A wire network of four cells at flux 1/10 per square

1 2 · ·
3 3 3 4
3 3 3 ·

Equal digits mark the unit squares of one cell, and thin wires follow the cells' outlines. With f = 1/10 flux quanta per square, bound the lowest eigenvalue λ of (−i d/ds − a)², where a is the vector potential along a wire and junctions are Kirchhoff. In a superconductor, λ sets the Little–Parks shift of Tc.

Bounds are rounded outwards (lower ones down, upper ones up). Percentages come from the printed bounds.

From the picture's lower left corner, the junctions are at A(1, 3), B(0, 2), C(1, 2), D(2, 2), E(3, 2), F(3, 1). A ring of length P whose flux is δ from an integer costs at least (2πδ/P)². Share out each wire's kinetic energy among rings:

cells enclosed | wires | P | flux | level | share | share×level ≥
1 | AB AC BC | 4 | 1/10 | π²/400 | 1/5 | 0.0049
2 | AC AD CD | 4 | 1/10 | π²/400 | 1/5 | 0.0049
4 | EF EF′ | 4 | 1/10 | π²/400 | 1/2 | 0.0123
1, 2 | AB AD BC CD | 6 | 1/5 | π²/225 | 1/5 | 0.0087
1, 3 | AB AC BF CD DE EF | 12 | 7/10 | π²/400 | 1/5 | 0.0049
2, 3 | AC AD BC BF DE EF | 12 | 7/10 | π²/400 | 1/5 | 0.0049
3, 4 | BC BF CD DE EF′ | 12 | 7/10 | π²/400 | 3/10 | 0.0074
1, 2, 3 | AB AD BF DE EF | 12 | 4/5 | π²/900 | 1/10 | 0.0010
1, 3, 4 | AB AC BF CD DE EF′ | 14 | 4/5 | π²/1225 | 1/10 | 0.0008
2, 3, 4 | AC AD BC BF DE EF′ | 14 | 4/5 | π²/1225 | 1/10 | 0.0008

No wire's shares may exceed 1 in all, and each wire collects share×level from every ring through it. The phase θ is for later.

wire | cells beside it | ℓ | θ = 2πf∫x dy | share used | cost per probability
AB | 1 | 2 | 0 | 4/5 | 0.0049 + 0.0087 + 0.0049 + 0.0010 + 0.0008 = 0.0203
AC | 1, 2 | 1 | −π/5 | 1 | 0.0049 + 0.0049 + 0.0049 + 0.0049 + 0.0008 + 0.0008 = 0.0212
AD | 2 | 2 | −2π/5 | 4/5 | 0.0049 + 0.0087 + 0.0049 + 0.0010 + 0.0008 = 0.0203
BC | 1, 3 | 1 | 0 | 1 | 0.0049 + 0.0087 + 0.0049 + 0.0074 + 0.0008 = 0.0267
BF | 3 | 6 | 3π/5 | 1 | 0.0049 + 0.0049 + 0.0074 + 0.0010 + 0.0008 + 0.0008 = 0.0198
CD | 2, 3 | 1 | 0 | 1 | 0.0049 + 0.0087 + 0.0049 + 0.0074 + 0.0008 = 0.0267
DE | 3 | 1 | 0 | 1 | 0.0049 + 0.0049 + 0.0074 + 0.0010 + 0.0008 + 0.0008 = 0.0198
EF | 3, 4 | 1 | −3π/5 | 1 | 0.0123 + 0.0049 + 0.0049 + 0.0010 = 0.0231
EF′ | 4 | 3 | −4π/5 | 1 | 0.0123 + 0.0074 + 0.0008 + 0.0008 = 0.0213

The cheapest wire bounds the whole, so λ ≥ 0.0198, set by BF and DE. From above, London's trial state has constant modulus. If its phase winds (0, 0, 1, 0) times around the cells, its loop currents 2πj obey Kirchhoff's equations, with lengths as resistances and winding − flux as the source:

4j₁ − j₂ − j₃ = −1/10
−j₁ + 4j₂ − j₃ = −1/10
−j₁ − j₂ + 10j₃ − j₄ = 1 − 3/5
−j₃ + 4j₄ = −1/10

Thus j ≈ (−0.02201835, −0.02201835, 0.03394495, −0.01651376), and Σj×(right side) ≈ 0.01963303. Times 4π², over the total length 18, this gives λ ≤ 0.04307. The windings (0, 0, 0, 0) give the next-lowest value, 0.1357.

Solving on each wire gives an exact count. The levels below k² number Σ⌊kℓ/π⌋ plus the negative pivots of the Hermitian matrix with diagonal Σ cot kℓ and off-diagonals −Σexp(iθ)/sin kℓ.

Here every kℓ is below π, so only the pivots count.

k | pivots, A to F | count
0.2062 | 9.35, 6.75, 6.48, 4.94, 6.14, 0.0018 | 0
0.2063 | 9.35, 6.74, 6.47, 4.93, 6.13, −0.0017 | 1

The count gives 0.042518 ≤ λ ≤ 0.042560. The rings reach 47% of that upper bound, and London's exceeds it by 1.2%.

The three methods at this and other fields:

flux f | rings' bound, best shares | λ | London's bound | windings
1/16 | 0.0322 | 0.0481 to 0.0482 | 0.0530 | (0, 0, 0, 0)
1/10 | 0.0210 | 0.042518 to 0.042560 | 0.0431 | (0, 0, 1, 0)
1/8 | 0.0163 | 0.0343 to 0.0344 | 0.0359 | (0, 0, 1, 0)
3/16 | 0.0565 | 0.0810 to 0.0811 | 0.0920 | (0, 0, 1, 0)
1/4 | 0.0654 | 0.110 to 0.111 | 0.144 | (0, 0, 2, 0)
3/8 | 0.0385 | 0.141 to 0.142 | 0.323 | (0, 0, 3, 0)
1/2 | 0.0685 | 0.141 to 0.142 | 0.361 | (0, 1, 3, 0)